Charge transfer with four strictly correlated electrons on 8 sites of a triangular lattice

A finite lattice model has four electrons, at most one per site. Along two unit vectors at 60°, the sites are A (1,0), B (1,1), C (0,2), D (1,2), E (3,0), F (4,0), G (3,1), H (4,1):

  A   E F
   B   G H
  C D

The screened pair energy 200 exp(−r/3)/r is rounded to w = 143, 65, 51, 31, 25, 18, 17 at squared distances r² = 1, 3, 4, 7, 9, 12, 13. For 0 ≤ x ≤ 0.7 the mean occupations are ρ = A 0.6, B 0.8 − x, C 0.1 + x, D 1 − x, E 0.3 + x, F 0.4, G 0.3, H 0.5. A plan is a mixture of configurations (lists of occupied sites) with these means, and V(x) is the least mean repulsion of any plan.

The pair energies are
    B   C   D  E   F   G   H
A 143  65  51 51  25  31  17
B     143 143 65  31  51  25
C         143 31  18  31  17
D             51  31  65  31
E                143 143  65
F                    143 143
G                        143

Lower bounds. For a potential u on the sites, let c be the least of repulsion minus summed u over the 70 configurations. Averaging over a plan gives V(x) ≥ c + Σ u_i ρ_i(x), a line of slope u_C + u_E − u_B − u_D. Each u below is optimal at the stated x, and a configuration that attains c is in brackets.
1. At x = 0, u = (30, 148, 57, 104, 0, 17, 70, 3) has c = 424 − 299 = 125 (ABDF) and Σuρ = 275.4 − 195x, so V ≥ 400.4 − 195x.
2. At x = 0.7, u = (0, 100, 66, 86, 196, 157, 178, 72) has c = 352 − 440 = −88 (ACEG) and Σuρ = 383.6 + 76x, so V ≥ 295.6 + 76x.
3. Lines 1 and 2 cross at x ≈ 0.39, where u = (92, 205, 114, 147, 132, 85, 118, 0) has c = 424 − 529 = −105 (ABDF) and Σuρ = 486.6 − 106x, so V ≥ 381.6 − 106x.
4. Lines 1 and 3 cross at x ≈ 0.21, where u = (91, 205, 114, 148, 112, 65, 118, 0) has c = 424 − 509 = −85 (ABDF) and Σuρ = 473 − 127x, so V ≥ 388 − 127x.
5. Lines 2 and 3 cross at x ≈ 0.47, where u = (40, 144, 106, 130, 124, 85, 110, 0) has c = 333 − 361 = −28 (ACDF) and Σuρ = 384 − 44x, so V ≥ 356 − 44x.
6. Lines 1 and 4 cross at x ≈ 0.18, where u = (31, 145, 54, 97, 1, 14, 67, 0) has c = 424 − 287 = 137 (ABDF) and Σuρ = 263 − 187x, so V ≥ 400 − 187x.
7. Lines 3 and 4 cross at x ≈ 0.30, where u = (91, 205, 114, 148, 131, 84, 118, 0) has c = 424 − 528 = −104 (ABDF) and Σuρ = 486.3 − 108x, so V ≥ 382.3 − 108x.
8. Lines 3 and 5 cross at x ≈ 0.41, where u = (48, 160, 114, 146, 132, 85, 118, 0) has c = 333 − 393 = −60 (ACDF) and Σuρ = 423.2 − 60x, so V ≥ 363.2 − 60x.
9. Lines 2 and 5 cross at x ≈ 0.50, where u = (0, 104, 66, 90, 196, 157, 182, 72) has c = 352 − 444 = −92 (ACEG) and Σuρ = 392 + 68x, so V ≥ 300 + 68x.

Upper bounds. At both ends, and wherever the highest line changes, a plan attains it:
x = 0: 0.3 BDEH + 0.2 ABDF + 0.2 ABDH + 0.1 ACDG + 0.1 ADFG + 0.1 BDFG costs 0.3·380 + 0.2·424 + 0.2·410 + 0.1·386 + 0.1·346 + 0.1·464 = 400.4.
Lines 1 and 6, x = 0.4/8 = 0.05: 0.35 BDEH + 0.2 ABDF + 0.15 ABDH + 0.15 ADFG + 0.1 ACDG + 0.05 BCFG costs 0.35·380 + 0.2·424 + 0.15·410 + 0.15·346 + 0.1·386 + 0.05·417 = 390.65.
Lines 6 and 4, x = 12/60 = 0.2: 0.3 ADEH + 0.2 ABDF + 0.2 BCFG + 0.2 BDEH + 0.1 ACDG costs 0.3·266 + 0.2·424 + 0.2·417 + 0.2·380 + 0.1·386 = 362.6.
Lines 4 and 7, x = 5.7/19 = 0.3: 0.4 ADEH + 0.2 BCFG + 0.1 ABDF + 0.1 ACDF + 0.1 BCEG + 0.1 BDEH costs 0.4·266 + 0.2·417 + 0.1·424 + 0.1·333 + 0.1·464 + 0.1·380 = 349.9.
Lines 7 and 3, x = 0.7/2 = 0.35: 0.45 ADEH + 0.2 BCFG + 0.1 ACDF + 0.1 BCEG + 0.05 ABDF + 0.05 BCEH + 0.05 BDEF costs 0.45·266 + 0.2·417 + 0.1·333 + 0.1·464 + 0.05·424 + 0.05·346 + 0.05·464 = 344.5.
Lines 3 and 8, x = 18.4/46 = 0.4: 0.5 ADEH + 0.2 BCFG + 0.1 ACDF + 0.1 BCEF + 0.1 BCEG costs 0.5·266 + 0.2·417 + 0.1·333 + 0.1·431 + 0.1·464 = 339.2.
Lines 8 and 5, x = 7.2/16 = 0.45: 0.45 ADEH + 0.2 BCFG + 0.1 ACEG + 0.1 BCEF + 0.05 ACDF + 0.05 BCEH + 0.05 CDEF costs 0.45·266 + 0.2·417 + 0.1·352 + 0.1·431 + 0.05·333 + 0.05·346 + 0.05·417 = 336.2.
Lines 5 and 9, x = 56/112 = 0.5: 0.4 ADEH + 0.1 ACEG + 0.1 ACFG + 0.1 BCEF + 0.1 BCEH + 0.1 BCFG + 0.1 CDEF costs 0.4·266 + 0.1·352 + 0.1·313 + 0.1·431 + 0.1·346 + 0.1·417 + 0.1·417 = 334.
Lines 9 and 2, x = 4.4/8 = 0.55: 0.35 ADEH + 0.15 ACFG + 0.15 BCEH + 0.1 ACEG + 0.1 BCEF + 0.1 CDEF + 0.05 CEFG costs 0.35·266 + 0.15·313 + 0.15·346 + 0.1·352 + 0.1·431 + 0.1·417 + 0.05·509 = 337.4.
x = 0.7: 0.3 ACEH + 0.2 ADEH + 0.2 CEFG + 0.1 ACEG + 0.1 BCEF + 0.1 CDEF costs 0.3·246 + 0.2·266 + 0.2·509 + 0.1·352 + 0.1·431 + 0.1·417 = 348.8.
Mixing neighbouring plans attains it in between, so V is exact throughout. Its greatest sag below its end-to-end chord is 31.71, and relative to that the largest gap was 49% with 2 lines, 12% with 3 or 4, 3.3% with 5, 1.9% with 6 or 7 and 1.2% with 8.

At a kink two potentials are optimal, so their difference stops a combination of counts n from fluctuating:
x | slope | in every optimal plan
0.05 | −195 → −187 | n(AE) − n(D) = 0
0.2 | −187 → −127 | 20n(E) + 3n(ABC) − 17n(H) = 6, and also n(ABCE) = 2
0.3 | −127 → −108 | n(EF) = 1
0.35 | −108 → −106 | n(AEF) − n(D) = 1
0.4 | −106 → −60 | 45n(B) + 44n(A) + n(D) = 45, and also n(AB) = 1
0.45 | −60 → −44 | n(FH) − n(BD) = 0
0.5 | −44 → 68 | n(EFGH) = 2
0.55 | 68 → 76 | n(BDG) = 1
For any bias b between −44 and 68, V(x) − bx is least at x = 0.5.